Freezing one spin at a time: a lower bound for a Möbius ladder with 8 rungs in the Hubbard model

The 16 sites have one orbital each, and the 24 bonds are 1–2–…–16, 1–9, 1–16, 2–10, 3–11, 4–12, 5–13, 6–14, 7–15 and 8–16. The Hamiltonian is H = −t Σ hᵢⱼ + U Σ nᵢ↑nᵢ↓, where hᵢⱼ = Σσ (c†ᵢσ cⱼσ + h.c.) hops along a bond. Here t = −1 and U = 8, so energies are in units of |t|.

We bound E₀, the lowest energy of this finite lattice model with 10 electrons, from below using only 16×16 matrices.

Bounds are rounded outwards (lower ones down, upper ones up), unless marked “about”. Gaps and percentages come from the printed numbers.

The one-electron levels are −2.848 (twice), −1.765 (twice), −1, −0.414 (twice), −0.235 (twice), 0.848 (twice), 1 (twice), 2.414 (twice) and 3, so 10 free electrons close a shell below a gap of 0.586. Minimizing the one-body part and the interaction separately gives about −20.45. From above, the best determinant found, with Sᶻ = 1, gives −11.407 and a matrix-product state of bond dimension 200 gives E₀ ≤ −14.444, a correlation energy of 3.037.

Every multiplet has a state with five electrons of each spin. Write H = H↑ + H↓, where H↑ has the up spins' one-body terms and half of the interaction. The down electrons don't move in H↑ (a Falicov–Kimball model), so its minimum is found by freezing them on five sites, raising those by 4, and filling the lowest five levels. H↓ has the same minimum. There are 4,368 patterns, in 147 symmetry classes, and all were bounded in interval arithmetic in <0.01 s. These are the lowest eight and the highest two. A bond is cut if just one of its ends holds a frozen electron.

frozen on | equivalent patterns | bonds cut | moving electrons there | energy ≥
{1, 2, 3, 4, 5} | 16 | 7 | 0.15 | −7.9903
{1, 2, 3, 4, 7} | 32 | 9 | 0.17 | −7.8645
{1, 2, 3, 6, 7} | 32 | 9 | 0.15 | −7.8202
{1, 2, 3, 4, 9} | 32 | 7 | 0.17 | −7.8028
{1, 2, 3, 5, 11} | 32 | 9 | 0.19 | −7.7667
{1, 3, 4, 5, 9} | 32 | 9 | 0.18 | −7.7659
{1, 3, 4, 5, 7} | 16 | 11 | 0.20 | −7.7555
{1, 2, 3, 4, 10} | 32 | 7 | 0.18 | −7.7544
{1, 3, 6, 10, 12} | 32 | 15 | 0.34 | −7.1004
{1, 3, 5, 10, 12} | 16 | 15 | 0.37 | −7.0882

With {1, 2, 3, 4, 5} frozen, the filled levels are −2.636, −2.146, −1.343, −1.256 and −0.609, and the next is 0.193. Before rounding, the filled levels add up to the table's first energy, so E₀ ≥ 2×(−7.9903) = −15.9806. That closes 74% of the distance from −20.45 to the upper bound and leaves 51% of the correlation energy. A term Σ wᵢ(nᵢ↑ − nᵢ↓) can be moved from one half to the other, but all sites are equivalent and the bound is concave in w, so that gains nothing. For other U and electron numbers N the same steps give:

U | N | a lowest pattern at w = 0 | bonds cut | E₀ ≥ | E₀ ≤ (determinant)
−4 | 10 | {1, 3, 7, 10, 13} | 15 | −30.831 | −27.617
0.5 | 10 | {1, 4, 7, 10, 13} | 15 | −19.729 | −19.671
2 | 10 | {1, 2, 5, 8, 11} | 13 | −18.105 | −17.327
4 | 10 | {1, 2, 3, 4, 5} | 7 | −16.954 | −14.367
16 | 10 | {1, 2, 3, 4, 5} | 7 | −15.346 | −10.676
8 | 4 | {1, 9} | 4 | −10.738 | −9.492
8 | 6 | {1, 2, 9} | 5 | −13.716 | −11.262
8 | 8 | {1, 2, 6, 7} | 8 | −15.545 | −12.219
8 | 12 | {1, 2, 3, 4, 7, 8} | 10 | −14.450 | −9.766
8 | 14 | {1, 2, 3, 6, 9, 11, 14} | 11 | −12.102 | −7.686
8 | 16 | {1, 3, 5, 7, 8, 10, 12, 14} | 22 | −8.722 | −5.266